Three-photon Rabi model: can a converged truncation be trusted?

A doublet (σz = ±1, σ₊ = σ₋† = |↑⟩⟨↓|) couples to an untruncated oscillator a. In units of a's quantum,
H = a†a + 0.5σz + 0.08(a³ + a†³)(σ₊ + σ₋).
Among the states that H connects to |1,↓⟩ (one quantum), the lowest level seems to settle when a few are kept. Is that plateau the sector's ground energy?

Bounds are rounded outwards (lower ones down, upper ones up).

a³σ₊ annihilates |1,↓⟩, and a†³σ₊ and a†³σ₋ alternately generate |1,↓⟩, |4,↑⟩, |7,↓⟩, |10,↑⟩, |13,↓⟩, …. In this chain d(n) = ⟨n|H|n⟩ and β(n) = ⟨n−1|H|n⟩², counting sites from 0.
|6j+1,↓⟩: d(2j) = (6j+1) − 0.5 = 6j + 0.5, β(2j) = 0.0064(6j+1)(6j)(6j−1).
|6j+4,↑⟩: d(2j+1) = (6j+4) + 0.5 = 6j + 4.5, β(2j+1) = 0.0064(6j+4)(6j+3)(6j+2).
Thus d = 0.5, 4.5, 6.5, 10.5, 12.5, 16.5, 18.5, 22.5, … and β = 0, 0.1536, 1.344, 4.608, 10.9824, 21.504, 37.2096, 59.136, ….

Cut after sites 1, 2, 3, 4, 6 and 8, the chain gives the upper bounds 0.46196173, 0.45976662, 0.45957500, 0.45955400, 0.45955053 and 0.45955040.

Further along, a flat wave of alternating sign has about this energy:
n | (d(n) + d(n+1))/2 | β(n+1) | β(n+2) | mean d minus both √β
2 | 8.5 | 4.608 | 10.9824 | 3.04
4 | 14.5 | 21.504 | 37.2096 | 3.76
10 | 32.5 | 229.7856 | 298.368 | 0.0680
20 | 62.5 | 1599.8976 | 1839.552 | −20.4
40 | 122.5 | 11908.7616 | 12801.6 | −99.8
100 | 302.5 | 178034.0736 | 183374.784 | −548
200 | 602.5 | 1403235.9936 | 1424284.224 | −1776

Far out, d grows as 6j and √β as √1.3824·j^(3/2). Put the amplitudes 1, −1, … on the 2 sites from n = 2j, which have one link between them. The energy is (Σd − 2Σ√β)/2:
j | Σd | Σ√β ≥ | energy ≤
5 | 65 | 15.15 | 17.4
25 | 305 | 151.39 | 1.2
50 | 605 | 421.94 | −119.4
100 | 1205 | 1184.58 | −582.0
500 | 6005 | 13165.06 | −10162.5
Its leading term is (0 − 2·√1.3824/2)j^(3/2) ≈ −1.18j^(3/2), which tends to −∞. So H has no lower bound in this sector, and 0.45955040 is not a ground-state energy.

Longer cuts give 0.45955040 after site 12, −5.07 after site 20 and −67 after site 40.